Eleven strictly correlated electrons in a harmonic dot

In the continuous plane, eleven electrons have the angle-averaged density ρ of oscillator orbitals of unit length. By radial nodes and angular momentum, the occupations are 2 in (0, 0), 4 in (0, 1), 2 in (1, 0) and 3 in (0, 2). Pairs at distance d repel with w = 1/d. V is the least mean repulsion of any plan, a joint distribution of the 11 positions with density ρ.

Bounds on V and on integrals are rounded outwards (lower ones down, upper ones up), and percentages come from the printed numbers unless stated otherwise. The tangent's constant term is rounded down.

For a closed-form bound, project each position stereographically to a unit vector X in three dimensions, with r = 1.2 on the equator. Then 1/d = cc′/|X − X′| for c² = 2.4/(1.44 + r²). By its tangent in |X − X′|² near 1.5², 1/|X − X′| is at least 0.7037 + 0.2963 X·X′. The pair sums are squares of Σc and ΣcX less self-terms, and a mean square is at least the squared mean. With ∫ρc ≥ 9.581, ∫ρc² ≤ 8.782 and |∫ρcX| ≥ 0.53, this gives V ≥ ½[0.7037(9.581² − 8.782) + 0.2963(0.53² − 8.782)] ≥ 27.9.

Upper bounds. The mean number N(r) within r is 1, 2, … at r = 0.530, 0.782, 0.983, 1.15, 1.31, 1.45, 1.60, 1.76, 1.94, 2.20. Cut ρ into 2200 thin annuli of equal weight, deal them into 200 equally likely configurations, optimize each one's angles and rotate it at random. Placing electrons at N(r) = t, 1 + t, 2 + t, … for 0 < t < 1 gives V ≤ 31.4064, the zigzag t, 2 − t, 2 + t, 4 − t, 4 + t, … gives 31.3319, and annealing the deal gives 31.2971 (7 s).

Lower bounds. Suppose w ≥ g = u(r) + u(r′) + Σ_{l≤L} K_l(r, r′) cos lθ at all radii and mutual angles θ, where each kernel K_l is positive semidefinite. Summed over all pairs and self-pairs, its term is a sum of squared multipole moments, which average at least those of ρ (zero for l > 0). So V ≥ 10∫ρu + ½∬ρρK₀ − ½Σ∫ρK_l(r, r). A semidefinite program finds g in 20 radial splines, and interval arithmetic checks it everywhere, lowering it slightly where needed. Gaps to the best plan are relative to its repulsion:
L | unknowns | V ≥ | gap | time | g at r = r′ = 1.4
0 | 210 | 22.1383 | 29% | 5 s | 0.357
1 | 420 | 28.0666 | 10% | 8 s | 0.502 + 0.205 cos θ
2 | 630 | 30.1372 | 3.7% | 8 s | 0.587 + 0.329 cos θ + 0.100 cos 2θ
3 | 840 | 30.9326 | 1.2% | 11 s | 0.642 + 0.415 cos θ + 0.164 cos 2θ + 0.054 cos 3θ
4 | 1050 | 31.2012 | 0.31% | 10 s | 0.677 + 0.468 cos θ + 0.208 cos 2θ + 0.085 cos 3θ + 0.025 cos 4θ
6 | 1470 | 31.2733 | 0.076% | 15 s | 0.704 + 0.511 cos θ + 0.243 cos 2θ + 0.113 cos 3θ + 0.046 cos 4θ + 0.014 cos 5θ + 0.002 cos 6θ
8 | 1890 | 31.2737 | 0.075% | 25 s | 0.703 + 0.510 cos θ + 0.243 cos 2θ + 0.112 cos 3θ + 0.046 cos 4θ + 0.014 cos 5θ + 0.002 cos 6θ
Terms of g under 0.0005 in size are left out.

So 31.2737 ≤ V ≤ 31.2971. What follows is uncertified. In the best plan, multipole fluctuations account for 3% of the unrounded gap (l = 0), 12% (l = 1), 6% (l = 2), 7% (l = 3), 5% (l = 4), 2% (l = 5) and 6% (l = 6). The rest is any other l, w − g on the plan's pairs, and discretization.

The bound's derivative approximates the Kantorovich potential v = δV/δρ; a trap −v would balance the repulsion. The last three columns are averages over the best plan, for an electron at r and for the count within r:
r | N(r) | ρ | v − v(2.7) | r² × outward force | distance to nearest neighbour | count's variance
0.23 | 0.21 | 1.2 | 4.54 | 0.04 | 0.98 | 0.16
0.4 | 0.60 | 1.1 | 4.40 | 0.15 | 1.0 | 0.24
0.71 | 1.69 | 0.94 | 4.02 | 0.79 | 1.0 | 0.27
0.94 | 2.77 | 0.89 | 3.62 | 1.74 | 1.0 | 0.31
1.1 | 3.67 | 0.87 | 3.29 | 2.58 | 1.0 | 0.45
1.3 | 4.94 | 0.82 | 2.83 | 4.03 | 1.1 | 0.73
1.5 | 6.31 | 0.73 | 2.34 | 5.59 | 1.1 | 0.30
1.6 | 6.99 | 0.66 | 2.10 | 6.22 | 1.2 | 0.61
1.8 | 8.24 | 0.51 | 1.63 | 7.35 | 1.2 | 0.99
2 | 9.26 | 0.35 | 1.19 | 8.31 | 1.3 | 0.32
2.4 | 10.47 | 0.12 | 0.447 | 9.54 | 1.5 | 0.25
2.7 | 10.83 | 0.041 | 0 | 10.01 | 1.7 | 0.14

How closely the rounded series for g follow w at r = r′ = 1.4 (rounded and not yet lowered, they can slightly exceed it):
θ | w | L = 1 | L = 2 | L = 4 | L = 8
15° | 2.736 | 0.700 | 0.991 | 1.382 | 1.512
30° | 1.380 | 0.680 | 0.922 | 1.174 | 1.229
45° | 0.933 | 0.647 | 0.820 | 0.923 | 0.929
60° | 0.714 | 0.605 | 0.702 | 0.710 | 0.711
75° | 0.587 | 0.555 | 0.586 | 0.570 | 0.582
90° | 0.505 | 0.502 | 0.487 | 0.494 | 0.504
105° | 0.450 | 0.449 | 0.415 | 0.448 | 0.449
120° | 0.412 | 0.400 | 0.373 | 0.412 | 0.411
150° | 0.370 | 0.324 | 0.352 | 0.363 | 0.370
180° | 0.357 | 0.297 | 0.358 | 0.357 | 0.358

Each program's dual is a relaxed pair distribution. In any plan 11 + 2⟨Σ_{i<j} cos lθ⟩ is a mean square, but these distributions need to keep it nonnegative only for l ≤ L:
l | L = 1 | L = 2 | L = 4 | L = 8 | plan
1 | 0.4 | 0.1 | 0.2 | 0.2 | 0.2
2 | −94 | 1.7 | 0.3 | 0.3 | 0.2
3 | 40 | −83 | 4 | 2.3 | 1.2
4 | 102 | 49 | 5 | 7 | 8
5 | −32 | 18 | −42 | 1.3 | 1.6
6 | −62 | 79 | 67 | 1.9 | 1.2

Some of the plan's configurations, as radii and angles from the outermost, with their repulsion before rounding:
2.0 at 0°, 2.0 at 156°, 1.9 at 78°, 1.9 at 290°, 1.9 at 225°, 1.1 at 39°, 1.1 at 117°, 1.0 at 330°, 0.98 at 186°, 0.87 at 258°, 0.16 at 76°: repulsion 31.3
2.4 at 0°, 2.2 at 170°, 1.8 at 290°, 1.7 at 232°, 1.6 at 82°, 1.3 at 128°, 1.2 at 36°, 1.1 at 336°, 0.93 at 187°, 0.72 at 266°, 0.28 at 78°: repulsion 31.3
2.4 at 0°, 2.1 at 180°, 1.8 at 66°, 1.6 at 123°, 1.6 at 273°, 1.3 at 226°, 1.3 at 321°, 1.1 at 18°, 0.85 at 170°, 0.68 at 87°, 0.37 at 279°: repulsion 31.4
2.5 at 0°, 2.1 at 173°, 1.7 at 65°, 1.6 at 270°, 1.5 at 119°, 1.4 at 223°, 1.3 at 318°, 1.1 at 14°, 0.81 at 170°, 0.62 at 80°, 0.44 at 277°: repulsion 31.4
2.5 at 0°, 2.1 at 164°, 1.7 at 263°, 1.6 at 58°, 1.5 at 112°, 1.4 at 215°, 1.4 at 312°, 1.0 at 4°, 0.83 at 165°, 0.56 at 75°, 0.50 at 268°: repulsion 31.5